Casimir bounds for Mn₁₂ as a 12-site fragment of the honeycomb lattice

Sites 1, 4, 9, 12 are Mn⁴⁺ (s = 3/2); sites 2, 3, 5, 6, 7, 8, 10, 11 are Mn³⁺ (s = 2). H = Σ J Sᵢ·Sⱼ over 11 bonds (model values, cm⁻¹):
J = 40 on 1–3, 4–7, 6–9, 10–12
J = 20 on 1–2, 3–4, 4–5, 8–9, 9–10, 11–12
J = 4 on 5–8
Bound E₀, the lowest of its 1.0×10⁸ energies, by splitting H into solvable pieces.

Bounds, including those in the coupled state's steps, are rounded outwards (lower ones down, upper ones up). Gaps, the slack and its shares come from the printed numbers.

If H is a sum of pieces, E₀ is at least the sum of their lowest eigenvalues. S(A) sums the spins on the sites A, so S(A)² = Σ s(s+1) + 2Σ Sᵢ·Sⱼ. Two such spins of sizes a and b, coupled to c (written a ⊗ b → c), have S(A)·S(B) = [c(c+1) − a(a+1) − b(b+1)]/2. Images are under (1 12)(2 11)(3 10)(4 9)(5 8)(6 7).

Minimizing each bond, E₀ ≥ −6×20×(3/2)×(2 + 1) − 4×40×(3/2)×(2 + 1) − 4×2×(2 + 1) = −1284. That would need S₄·S(3,5,7) = −3×4.5 = −13.5, below its minimum −10.5.

A star is a site with some of its neighbours. A linear program shares the couplings among stars:
  20 S₁·S(2,3) ≥ −20×(3/2)×(4 + 1) = −150; likewise S₁₂·S(10,11)
  20 S₄·S(3,7) ≥ −20×(3/2)×(4 + 1) = −150; likewise S₉·S(6,10)
  20 S₄·S(5,7) ≥ −20×(3/2)×(4 + 1) = −150; likewise S₉·S(6,8)
  20 S₁·S₃ ≥ −20×(3/2)×(2 + 1) = −90; likewise S₁₀·S₁₂
  4 S₅·S₈ ≥ −4×2×(2 + 1) = −24
Pairs in several pieces get their full J: 2×20 = 40 on 1–3, 4–7 (and pairs equivalent by symmetry). So E₀ ≥ −2×150 − 2×150 − 2×150 − 2×90 − 24 = −1104.

Any state's mean energy bounds E₀ from above. A collinear state with 2, 3, 5, 7, 9, 12 down satisfies every bond and gives −4×120 − 6×60 − 16 = −856. In a coupled state Sᵢ acts as gᵢS(A) (projection theorem), with g = 1 at first. Joining A to B adds the energy K times the product S(A)·S(B), where K = Σ J gᵢgⱼ over the bonds between them:
  Align S(2,3) to 4: g = 1/2.
  Align S(5,7) to 4: g = 1/2.
  Align S(6,8) to 4: g = 1/2.
  Align S(10,11) to 4: g = 1/2.
  S(10,11) with S₁₂, 4 ⊗ 3/2 → 5/2: product (8.75 − 20 − 3.75)/2 = −7.5, K = 40×(1/2) + 20×(1/2) = 30, energy −225; g scales by (20 − 7.5)/8.75 = 10/7 and −3/7.
  S(6,8) with S(10,11,12), 4 ⊗ 5/2 → 13/2: product (48.75 − 20 − 8.75)/2 = 10, K = 0, energy 0; g scales by (20 + 10)/48.75 = 8/13 and 5/13.
  S(6,8,10,11,12) with S₉, 13/2 ⊗ 3/2 → 5: product (30 − 48.75 − 3.75)/2 = −11.25, K = 40×(4/13) + 20×(4/13) + 20×(25/91) = 2180/91, energy −24525/91; g scales by (48.75 − 11.25)/30 = 5/4 and −1/4.
  S₁ with S(2,3), 3/2 ⊗ 4 → 5/2: product (8.75 − 3.75 − 20)/2 = −7.5, K = 20×(1/2) + 40×(1/2) = 30, energy −225; g scales by (3.75 − 7.5)/8.75 = −3/7 and 10/7.
  S₄ with S(6,8…12), 3/2 ⊗ 5 → 13/2: product (48.75 − 3.75 − 30)/2 = 7.5, K = 0, energy 0; g scales by (3.75 + 7.5)/48.75 = 3/13 and 10/13.
  S(4,6,8…12) with S(5,7), 13/2 ⊗ 4 → 5/2: product (8.75 − 48.75 − 20)/2 = −30, K = 20×(3/13)×(1/2) + 40×(3/13)×(1/2) + 4×(50/169)×(1/2) = 1270/169, energy < −225.4; g scales by (48.75 − 30)/8.75 = 15/7 and −8/7.
  S(1,2,3) with S(4…12), 5/2 ⊗ 5/2 → 0: product (0 − 8.75 − 8.75)/2 = −8.75, K = 20×(45/91)×(5/7) = 4500/637, energy −5625/91.
So E₀ ≤ −2×225 − 24525/91 − 225.4 − 5625/91 < −1006.7, with S = 0.

method | certified E₀ | relative gap to −1032.1
11 bonds | ≥ −1284.0 | 24%
+ 14 stars | ≥ −1104.0 | 7.0%
+ mixtures of S(A)², S(B)², S(A)·S(B) on pairs, ≤ 6 connected sites, stars or bicliques (0.2 s) | ≥ −1104.0 | 7.0%
SDP, ⟨O†O⟩ ≥ 0 for O linear in the spins (36 moments, <0.1 s) | ≥ −1352.2 | 31%
SDP, O quadratic (1167 moments, 2 s) | ≥ −1034.0 | 0.18%
collinear | ≤ −856.0 | 17%
coupled | ≤ −1006.7 | 2.5%
matrix-product state (80 multiplets kept, S = 0, 2 s) | ≤ −1032.1 | 0

Uncertified ⟨Sᵢ·Sⱼ⟩, averaged over images, in the matrix-product state (coupled state in brackets): −3.41 (−3.75) on 1–2, −3.97 (−3.75) on 1–3, −2.95 (−3.09) on 3–4, −3.19 (−3.46) on 4–5, −3.92 (−3.46) on 4–7, −4.76 (−4.44) on 5–8. The last split's slack, −1032.1 + 1104 = 71.9, divides among its pieces by how far their means in that state (from unrounded correlations) exceed their minima:
piece | mean | minimum | share with images
20 S₄·S(3,7) | −137.4 | −150 | 35%
20 S₁·S₃ | −79.3 | −90 | 30%
20 S₄·S(5,7) | −142.3 | −150 | 21%
20 S₁·S(2,3) | −147.5 | −150 | 7%
4 S₅·S₈ | −19.1 | −24 | 7%